CO¹³⁺ at a bond length of 0.15 in a magnetic field of 30: a moment bootstrap for the energy, and which identities to add

An electron moves around two fixed nuclei on the z axis: A, of charge 8, at z = −0.075, and B, of charge 6, at z = 0.075. Its distances are a from A, b from B and ρ from the axis. A magnetic field of strength 30 is parallel to z. In the symmetric gauge, and with spin left out, it adds 30²/8 times the squared distance from the axis. E is the lowest level with angular momentum 0 about the z axis. In atomic units, without the constant Coulomb energy between A and B,
  H = −∇²/2 + V, with V = −8/a − 6/b + 225ρ²/2.
A large variational calculation gives E ≈ −68.7348 (computed), and the continuum starts at 15. The task is to prove a lower bound without a basis set.

Use the prolate spheroidal coordinates λ = 20(a + b)/3 and μ = 20(a − b)/3, and let p = λ² − μ², so that λ ≥ 1, −1 ≤ μ ≤ 1 and V = 81(1 − μ²)(λ² − 1)/128 − 560λ/(3p) + 80μ/(3p). The lowest state is unique and has no nodes, so it is a function of λ and μ. With Δ = ∇²,
  |∇λ|² = 1600(λ² − 1)/(9p), |∇μ|² = 1600(1 − μ²)/(9p), ∇λ·∇μ = 0, Δλ = 3200λ/(9p), Δμ = −3200μ/(9p).

Let ψ be the lowest state, ⟨X⟩ the mean of X with weight |ψ|², and g = ∇ ln ψ. For any function f, ⟨f(H − E)⟩ = 0, which after integrating by parts reads
  ⟨f|g|²/2 + f(V − E) − Δf/4⟩ = 0.
For any vector field Y, integrating by parts gives
  ⟨Y·g + div Y/2⟩ = 0,
where div(h∇v) = ∇h·∇v + hΔv. Here Y and ∇f must stay bounded near the charges, have no jumps, and grow at most like a power, so that no boundary term is left. The bootstrap keeps a few of these identities, forgets that they come from a wave function, and allows any probability distribution of the configuration and of g that satisfies them. The bound is the lowest energy of any allowed distribution. An identity that this distribution already satisfies can't improve it alone. One that it violates may not either, if other distributions tie with it. To prove a bound, add the identities with multipliers, so that f and Y become sums. Completing the square in g gives
  ⟨f(V − E) − Δf/4 + div Y/2 − |Y|²/(2f)⟩ ≤ 0, provided that f ≥ 0.
So if the function in these brackets is nowhere negative with E₀ in place of E, then (E − E₀)⟨f⟩ ≥ 0, and E ≥ E₀. “Proved” means that this was verified rigorously for all configurations by Bernstein subdivision. Proved bounds are rounded down, and the gaps and their percentages come from the bounds and E as printed. Limits are for ε → 0⁺, and a vanishing probability can still add to a mean that is large there. The distributions are rounded, so they meet even the kept identities only to within about 3% of their terms.

Each round scans a list of 28 simple identities for single additions, taking each f with its matching Y. It also looks for groups, by adding all the identities up to some degree and, if they gain, dropping the least useful in turn. It sets aside additions that gain too little, are numerically doubtful, or would bring more than 6 new identities or 17 in all. Of the rest it keeps the one with the largest estimate of ln(old gap/new gap)/(n + 1), even if another has a better bound. Here n is the number of identities added, and the gap is to the computed E. Any other additions shown are picked afterwards, and only if their bounds are worse and don't nearly tie. The tests on the distributions also come afterwards, and play no part in the choice.

Start with (1) and (2):
  (1) f = 1: ⟨|g|²⟩/2 + 81⟨(1 − μ²)(λ² − 1)⟩/128 − 560⟨λ/p⟩/3 + 80⟨μ/p⟩/3 − E = 0.
  (2) Y = ∇λ: ⟨∇λ·g⟩ + 1600⟨λ/p⟩/9 = 0.
With f = 1 and Y = 1.2∇λ, E ≥ −128 is proved, which leaves a gap of 59 to the computed E.
The allowed distribution with the lowest energy is about this one (computed), which no wave function has:
  probability 1 at λ = 1/ε + 1, μ = 1 (far away, on the axis, on the side of B), with g = −1.2∇λ
  probability 2.4ε at λ = 1, μ = ε − 1 (at A), with g = −1.2∇λ

Round 1. Some of the candidate identities, tested on this distribution with E = −128:
  (3) Y = μ∇μ: ⟨μ∇μ·g⟩ + 800⟨1/p⟩/9 − 800⟨μ²/p⟩/3 = 0.
    Here the left side is 0 + 107 − 320 ≈ −213.
  (4) f = μ: ⟨μ|g|²⟩/2 + 800⟨μ/p⟩/9 − 560⟨λμ/p⟩/3 + 80⟨μ²/p⟩/3 + 81⟨μ(1 − μ²)(λ² − 1)⟩/128 − E⟨μ⟩ = 0.
    Here the left side is 128 − 107 + 224 + 32 + 0 + 128 ≈ 405.
  (5) Y = μ∇λ: ⟨μ∇λ·g⟩ + 1600⟨λμ/p⟩/9 = 0.
    Here the left side is −213 − 213 ≈ −426.
  (6) Y = ∇μ: ⟨∇μ·g⟩ − 1600⟨μ/p⟩/9 = 0.
    Here the left side is 0 + 213 ≈ 213.
Adding identities to those kept so far would give (computed):
  (3): E ≥ −77
  (4) and (5): E ≥ −106
  (6): E ≥ −98
Keep (3). With f = 1 and Y = 0.9∇λ − 0.4μ∇μ, E ≥ −77.5 is proved, which leaves a gap of 8.8.
The allowed distribution with the lowest energy is about this one (computed), which no wave function has:
  probability 1 at λ = 1.71, μ = −0.63 (0.081 from A), with g = −0.9∇λ − 0.25∇μ

Round 2. Some of the candidate identities, tested on this distribution with E = −77.5:
  (5) as above.
    Here the left side is 76.7 − 75.8 ≈ 0.9.
  (4) as above.
    Here the left side is −35.4 − 22.2 + 79.6 + 4.2 − 0.5 − 48.8 ≈ −23.1.
  (7) Y = μ²∇μ: ⟨μ²∇μ·g⟩ + 1600⟨μ/p⟩/9 − 3200⟨μ³/p⟩/9 = 0.
    Here the left side is −4.2 − 44.3 + 35.2 ≈ −13.3.
  (6) as above.
    Here the left side is −10.6 + 44.3 ≈ 33.7.
Adding identities to those kept so far would give (computed):
  (5): no gain (meaning under about 1% of what is left to gain)
  (4) and (5): E ≥ −73.2
  (7): E ≥ −76.3
  (6): E ≥ −72.2
Keep (6). With f = 1 and Y = 0.84∇λ + (0.17 − 0.28μ)∇μ, E ≥ −72.3 is proved, which leaves a gap of 3.6.
The allowed distribution with the lowest energy is about this one (computed), which no wave function has:
  probability 0.76 at λ = 1.67, μ = −0.49 (0.089 from A), with g = −0.84∇λ − 0.307∇μ
  probability 0.24 at λ = 2.05, μ = 1 (on the axis, 0.079 from B), with g = −0.84∇λ + 0.11∇μ

Round 3. Some of the candidate identities, tested on this distribution with E = −72.3:
  (8) f = λ: ⟨λ|g|²⟩/2 − 800⟨λ/p⟩/9 − 560⟨λ²/p⟩/3 + 81⟨λ(1 − μ²)(λ² − 1)⟩/128 + 80⟨λμ/p⟩/3 − E⟨λ⟩ = 0.
    Here the left side is 90 − 58 − 214 + 1 − 2 + 127 ≈ −56.
  (9) Y = λ∇λ: ⟨λ∇λ·g⟩ + 800⟨λ²/p⟩/3 − 800⟨1/p⟩/9 = 0.
    Here the left side is −206 + 306 − 33 ≈ 67.
  (7) as above.
    Here the left side is −3.0 − 12.7 − 14.2 ≈ −29.9.
  (10) f = λ²: ⟨λ²|g|²⟩/2 − 800⟨(λ² − 1)/p⟩/9 − 1600⟨λ²/p⟩/9 − 560⟨λ³/p⟩/3 + 81⟨λ²(1 − μ²)(λ² − 1)⟩/128 + 80⟨λ²μ/p⟩/3 − E⟨λ²⟩ = 0.
    Here the left side is 162 − 69 − 204 − 380 + 2 − 2 + 226 ≈ −265.
  (11) Y = μ²∇λ: ⟨μ²∇λ·g⟩ + 1600⟨λμ²/p⟩/9 = 0.
    Here the left side is −55.0 + 48.6 ≈ −6.4.
  (12) Y = λ∇μ: ⟨λ∇μ·g⟩ − 1600⟨λμ/p⟩/9 = 0.
    Here the left side is −20.7 + 16.1 ≈ −4.6.
  (5) as above.
    Here the left side is 3.2 − 16.1 ≈ −12.9.
Adding identities to those kept so far would give (computed):
  (8) and (9): E ≥ −72.0
  (7), (9), (10) and (11): E ≥ −69.6
  (12): E ≥ −72.1
  (5): E ≥ −72.1
Keep (7), (9), (10) and (11). Leaving one of them out would give, for example (computed):
  (7), (9) and (10) alone: E ≥ −70.7
  (9), (10) and (11) alone: E ≥ −70.2
With f = 1 + 0.008λ² and Y = (0.784 + 0.064λ − 0.063μ²)∇λ + (0.175 − 0.29μ − 0.03μ²)∇μ, E ≥ −69.61 is proved, which leaves a gap of 0.88.
The allowed distribution with the lowest energy is about this one (computed), which no wave function has:
  probability 0.55 at λ = 2.08, μ = −0.24 (0.14 from A), with g = −0.883∇λ − 0.23∇μ
  probability 0.17 at λ = 1.29, μ = 0.65 (0.048 from B), with g = −0.829∇λ + 0.026∇μ
  probability 0.16 at λ = 4.2, μ = −1 (on the axis, 0.24 from A), with g = −0.867∇λ − 0.381∇μ
  probability 0.12 at λ = 1.24, μ = −0.76 (0.036 from A), with g = −0.817∇λ − 0.373∇μ

Round 4. Some of the candidate identities, tested on this distribution with E = −69.61:
  (13) Y = λμ∇μ: ⟨λμ∇μ·g⟩ + 800⟨λ/p⟩/9 − 800⟨λμ²/p⟩/3 = 0.
    Here the left side is 6.1 + 56.9 − 58.7 ≈ 4.3.
  (8) as above.
    Here the left side is 121 − 57 − 214 + 2 − 3 + 152 ≈ 1.
  (14) f = λμ: ⟨λμ|g|²⟩/2 − 560⟨λ²μ/p⟩/3 + 80⟨λμ²/p⟩/3 + 81⟨λμ(1 − μ²)(λ² − 1)⟩/128 − E⟨λμ⟩ = 0.
    Here the left side is −59.7 + 56.3 + 5.9 − 0.5 − 63.8 ≈ −61.8.
  (15) Y = λμ∇λ: ⟨λμ∇λ·g⟩ + 800⟨λ²μ/p⟩/3 − 800⟨μ/p⟩/9 = 0.
    Here the left side is 135 − 80 + 4 ≈ 59.
  (12) as above.
    Here the left side is −14.2 + 19.1 ≈ 4.9.
  (16) Y = λμ²∇λ: ⟨λμ²∇λ·g⟩ + 800⟨λ²μ²/p⟩/3 − 800⟨μ²/p⟩/9 = 0.
    Here the left side is −126 + 109 − 13 ≈ −30.
Adding identities to those kept so far would give (computed):
  (13): E ≥ −69.48
  (8): E ≥ −69.54
  (14) and (15): E ≥ −69.54
  (12): E ≥ −69.56
  (16): E ≥ −69.21
Keep (16). With f = 1 + 0.004λ² and Y = (0.7684 + 0.063λ − 0.006μ² − 0.026λμ²)∇λ + (0.1723 − 0.292μ − 0.03μ²)∇μ, E ≥ −69.23 is proved, which leaves a gap of 0.50.
The allowed distribution with the lowest energy is about this one (computed), which no wave function has:
  probability 0.357 at λ = 3.29, μ = −0.59 (0.20 from A), with g = −0.905∇λ − 0.32∇μ
  probability 0.34 at λ = 1.51, μ = −0.67 (0.063 from A), with g = −0.836∇λ − 0.351∇μ
  probability 0.29 at λ = 1.38, μ = 0.56 (0.062 from B), with g = −0.836∇λ + 0.00062∇μ
  probability 0.013 at λ = 4.3, μ = −1 (on the axis, 0.25 from A), with g = −0.858∇λ − 0.404∇μ

Round 5. Some of the candidate identities, tested on this distribution with E = −69.23:
  (12) as above.
    Here the left side is −13.8 + 20.7 ≈ 6.9.
  (17) f = μ²: ⟨μ²|g|²⟩/2 − 800⟨(1 − μ²)/p⟩/9 + 1600⟨μ²/p⟩/9 − 560⟨λμ²/p⟩/3 + 80⟨μ³/p⟩/3 + 81⟨μ²(1 − μ²)(λ² − 1)⟩/128 − E⟨μ²⟩ = 0.
    Here the left side is 19.7 − 22.2 + 27.2 − 46.1 − 0.8 + 0.6 + 26.4 ≈ 4.8.
  (4) as above.
    Here the left side is −20.3 − 3.8 + 21.7 + 4.1 − 0.9 − 20.0 ≈ −19.2.
  (5) as above.
    Here the left side is 43.7 − 20.7 ≈ 23.0.
Adding identities to those kept so far would give (computed):
  (12): E ≥ −69.20
  (17): E ≥ −69.06
  (4) and (5): E ≥ −69.19
Keep (17). With f = 1 + 0.005λ² + 0.05μ² and Y = (0.7665 + 0.066λ + 0.027μ² − 0.023λμ²)∇λ + (0.175 − 0.2422μ − 0.017μ²)∇μ, E ≥ −69.08 is proved, which leaves a gap of 0.35.
The allowed distribution with the lowest energy is about this one (computed), which no wave function has:
  probability 0.275 at λ = 3.05, μ = −0.13 (0.22 from A), with g = −0.923∇λ − 0.2∇μ
  probability 0.26 at λ = 1.32, μ = −0.37 (0.071 from A), with g = −0.84∇λ − 0.258∇μ
  probability 0.22 at λ = 1.46, μ = 0.67 (0.059 from B), with g = −0.832∇λ − 0.0049∇μ
  probability 0.1 at λ = 1.63, μ = −0.81 (0.062 from A), with g = −0.829∇λ − 0.344∇μ
  probability 0.094 at λ = 4, μ = −1 (on the axis, 0.23 from A), with g = −0.854∇λ − 0.354∇μ
  probability 0.051 at λ = 1.7, μ = −1 (on the axis, 0.053 from A), with g = −0.814∇λ − 0.376∇μ

Round 6. Some of the candidate identities, tested on this distribution with E = −69.08:
  (14) as above.
    Here the left side is −39.0 + 44.7 + 6.4 − 0.6 − 42.5 ≈ −31.0.
  (15) as above.
    Here the left side is 89.1 − 63.8 + 4.4 ≈ 29.7.
  (4) as above.
    Here the left side is −12.8 − 4.4 + 18.6 + 3.9 − 0.2 − 14.5 ≈ −9.4.
  (5) as above.
    Here the left side is 28.8 − 17.8 ≈ 11.0.
  (13) as above.
    Here the left side is 4.9 + 57.5 − 64.2 ≈ −1.8.
  (12) as above.
    Here the left side is −13.4 + 17.8 ≈ 4.4.
  (8) as above.
    Here the left side is 119 − 58 − 214 + 5 − 3 + 147 ≈ −4.
Adding identities to those kept so far would give (computed):
  (4) and (5): E ≥ −69.05
  (5): E ≥ −69.05
  (13), (14) and (15): E ≥ −68.99
  (12): E ≥ −69.05
  (8): E ≥ −69.04
Keep (13), (14) and (15). Leaving one of them out would give, for example (computed):
  (14) and (15) alone: E ≥ −69.05
  (13) and (14) alone: E ≥ −69.01
With f = 1 + 0.0044λ² − 0.0053λμ + 0.057μ² and Y = (0.7531 + 0.0665λ − 0.005λμ + 0.074μ² − 0.03λμ²)∇λ + (0.1712 − 0.1564μ − 0.05λμ − 0.014μ²)∇μ, E ≥ −69 is proved, which leaves a gap of 0.27.
One more round was tried, but did not end in a better proved bound.

With 13 identities, the gap is 0.45% of the first one, and 0.32% of the binding energy.